Sharing the kinetic energy among the terms of the potential ln r + 0.25√r + r in two dimensions

In the continuum in two dimensions, H = −∇² + V(r) (ħ = 1, mass ½), with V(r) = ln r + 0.25√r + r. Bound the lowest level E for |m| = 1, |m| = 2 and |m| = 4 by splitting H into three one-term problems. Errors, in brackets, are relative to the kinetic energy.

Bounds are rounded outwards (lower ones down, upper ones up), and the scaled levels ε are rounded down. Errors come from the printed numbers.

Give each term a share x of T = −∇². The lowest level of a sum is at least the sum of the lowest levels, which by scaling are [ε − ½ ln(1/x)] for ln r, 0.25^(4/5) x^(1/5) ε for 0.25√r and x^(1/3) ε for r. Each ε is the level for coefficients of unit size. It depends on λ, where the centrifugal term is (λ² − ¼)/r². Validated node counts bound ε from below. The best shares make ⟨T⟩ equal in the pieces' own ground states. Next, λ²/r² can have its own shares y, so that a piece's kinetic part is proportional to x(−d²/dr² − 1/(4r²)) + yλ²/r², and its own λ is λ√(y/x). The best y make the pieces agree on ⟨1/r²⟩ too. Moments are uncertified, as is a piece's slack, which is its energy in the true state minus its lowest level. Errors are measured from the middle of the true level's interval.

For |m| = 1, λ = 1, and the true level has 3.667198 < E < 3.667199, ⟨T⟩ ≈ 1.38 and ⟨1/r²⟩ ≈ 0.757. With ε = 1.38618, 2.08626 and 2.87209, equal shares give 0.837 + 0.552 + 1.991, or E ≥ 3.38 (21%), and ⟨T⟩ ≈ 1.50, 0.331 and 1.99. Shares 0.363, 0.0563 and 0.5807 give 0.87950 + 0.38710 + 2.39616, or E ≥ 3.6627 (0.33%), with ⟨T⟩ ≈ 1.38, 1.38 and 1.38, and ⟨1/r²⟩ ≈ 0.799, 0.761 and 0.731. With both kinds of share:
term | x | y | own λ | ε | level | ⟨1/r²⟩ | share of slack
ln r | 0.32 | 0.401 | 1.1194 | 1.4532 | 0.883483 | 0.758 | 65%
0.25√r | 0.056 | 0.0567 | 1.0062 | 2.08914 | 0.387219 | 0.758 | 1%
r | 0.624 | 0.5423 | 0.93224 | 2.8027 | 2.394996 | 0.757 | 34%
This sums to E ≥ 3.6656 (0.12%), so y removes 64% of the error. The radial function r exp(−½(r/b)²) has ⟨H⟩ ≈ 2/b² + 0.211392 + ln b + 0.283251√b + 1.32934b. At b = 1.2 that is 1.3889 + 0.3937 + 0.3103 + 1.5952, so E ≤ 3.689 (1.6%). The radial function r exp(−½(r/b)^1.6) has ⟨H⟩ ≈ 1.227319/b² + 0.439473 + ln b + 0.318627√b + 1.693587b. At b = 0.944 that is 1.377252 + 0.381844 + 0.309577 + 1.598746, so E ≤ 3.66742 (0.016%).

For |m| = 2, λ = 2, and the true level has 5.003846 < E < 5.003847, ⟨T⟩ ≈ 1.69 and ⟨1/r²⟩ ≈ 0.300. With ε = 1.84437, 2.48857 and 3.8175, equal shares give 1.295 + 0.659 + 2.647, or E ≥ 4.60 (24%), and ⟨T⟩ ≈ 1.50, 0.395 and 2.65. Shares 0.295, 0.0541 and 0.6509 give 1.23398 + 0.45808 + 3.30839, or E ≥ 5.0004 (0.20%), with ⟨T⟩ ≈ 1.69, 1.69 and 1.69, and ⟨1/r²⟩ ≈ 0.312, 0.302 and 0.295. With both kinds of share:
term | x | y | own λ | ε | level | ⟨1/r²⟩
ln r | 0.24 | 0.318 | 2.3022 | 1.94982 | 1.236262 | 0.300
0.25√r | 0.052 | 0.0549 | 2.0550 | 2.508 | 0.458016 | 0.300
r | 0.708 | 0.6271 | 1.8823 | 3.7126 | 3.308943 | 0.300
This sums to E ≥ 5.00322 (0.037%), so y removes 82% of the error. The radial function r² exp(−½(r/b)^1.6) has ⟨H⟩ ≈ 1.683094/b² + 0.739086 + ln b + 0.367037√b + 2.215051b. At b = 0.996 that is 1.696640 + 0.735078 + 0.366302 + 2.206191, so E ≤ 5.00422 (0.022%).

For |m| = 4, λ = 4, and the true level has 7.089362 < E < 7.089363, ⟨T⟩ ≈ 2.24 and ⟨1/r²⟩ ≈ 0.116. With ε = 2.39627, 3.08742 and 5.42902, equal shares give 1.847 + 0.818 + 3.764, or E ≥ 6.42 (30%), and ⟨T⟩ ≈ 1.50, 0.491 and 3.76. Shares 0.223, 0.05 and 0.727 give 1.64598 + 0.55942 + 4.88165, or E ≥ 7.0870 (0.11%), with ⟨T⟩ ≈ 2.24, 2.24 and 2.24, and ⟨1/r²⟩ ≈ 0.119, 0.117 and 0.115. With both kinds of share:
term | x | y | own λ | ε | level | ⟨1/r²⟩
ln r | 0.17 | 0.234 | 4.6929 | 2.53345 | 1.647472 | 0.116
0.25√r | 0.046 | 0.0507 | 4.1994 | 3.13812 | 0.559208 | 0.116
r | 0.784 | 0.7153 | 3.8207 | 5.295 | 4.882452 | 0.116
This sums to E ≥ 7.08913 (0.010%), so y removes 90% of the error. The radial function r⁴ exp(−½(r/b)^1.7) has ⟨H⟩ ≈ 3.071303/b² + 0.990915 + ln b + 0.413555√b + 2.7783732b. At b = 1.17 that is 2.243628 + 1.147919 + 0.447328 + 3.250697, so E ≤ 7.08958 (0.0097%).